Particular solutions in a notched pentagon

The vertices are A(0, 0), B(5, 0), C(4, 1), D(4, 2) and E(1, 1), anticlockwise. Enclose the lowest eigenvalues of the continuum −∇² with hard walls.

Bounds are rounded outwards (lower ones down, upper ones up), and the relative error ε is rounded up.

In polar coordinates about a corner, with θ = 0 on the next side and continuous across the polygon, write [ν] = J_ν(2.3r) sin νθ. If ν is a multiple of 180°/angle, this vanishes on both adjacent sides. The sum u of the terms below solves −∇²u = 2.3²u exactly, and is fitted to be small on the walls. Every fit starts from an accurate finite-element estimate of the level.

corner | angle | terms | r, θ at (3, 0.8) | value there
A | 45° | 0.16[4] | 3.105, 14.9° | 0.0167
B | 45° | −0.09[4] | 2.154, 23.2° | −0.0349
C | 225° | 1.17[4/5] + 0.05[8/5] − 0.7[12/5] − 0.88[16/5] + 0.8[4] + 0.26[24/5] + 0.2[28/5] | 1.020, 101.3° | 0.8920
D | 71.57° | −0.61[2.515] − 0.68[5.030] | 1.562, 31.8° | −0.2943
E | 153.43° | 0.53[1.173] − 0.64[2.346] + 0.46[3.519] − 0.51[4.693] | 2.010, 129.3° | 0.4200

side | u at its midpoint, corner by corner | proved bound on its size along the side
AB | −0.0826 − 0.0284 + 0.1057 = −0.0053 | 0.014
BC | −0.0100 + 0.1402 − 0.1332 = −0.0030 | 0.013
CD | −0.0384 + 0.0193 + 0.0314 = 0.0123 | 0.014
DE | 0.031 − 0.017 + 0.009 = 0.023 | 0.042
EA | 0.0056 − 0.0234 + 0.0084 = −0.0094 | 0.014

On the disc of radius 0.8 about (3, 0.8), the angular mean of u is 0.9995 J₀(2.3r), whose square integrates to 0.9995²π×0.8²(J₀² + J₁²), with J₀ = 0.3167 and J₁ = 0.5819 at the rim. So ‖u‖ ≥ 0.938. Then ε = (wall maximum)√area/‖u‖ ≤ 0.042√5.5/0.938 ≤ 0.11, and Moler–Payne puts a level between 2.3²/(1 ± ε), in [4.76, 5.95]. It is λ₁, since finite elements prove λ₂ ≥ 8.63. Longer sums, with the wavenumber refitted, give:

terms | relative error ε | lower | upper | time
16 | 0.085 | 4.86 | 5.78 | 0.2 s
24 | 0.0063 | 5.261 | 5.329 | 0.2 s
32 | 0.00048 | 5.2929 | 5.2981 | 0.3 s
40 | 0.00013 | 5.2947 | 5.2962 | 0.3 s
48 | 2.0×10⁻⁵ | 5.29535 | 5.29558 | 0.5 s

With one corner left out and all 32 terms placed at the others, ε is 0.19 without C (ν = 4/5), 0.0098 without E (ν = 1.173), 0.0012 without D (ν = 2.515), 0.00071 without A (ν = 4) and 0.00063 without B (ν = 4).

Higher levels are enclosed in the same way, and numbered by finite-element bounds on their neighbours.

level | the one before ≤ | the next ≥ | ε, 48 terms | enclosure
2 | 5.30 | 12.7 | 3.9×10⁻⁵ | 8.71675 to 8.71744
3 | 8.72 | 15.4 | 0.00011 | 12.9361 to 12.9390
4 | 13.0 | 18.1 | 0.00012 | 15.7191 to 15.7230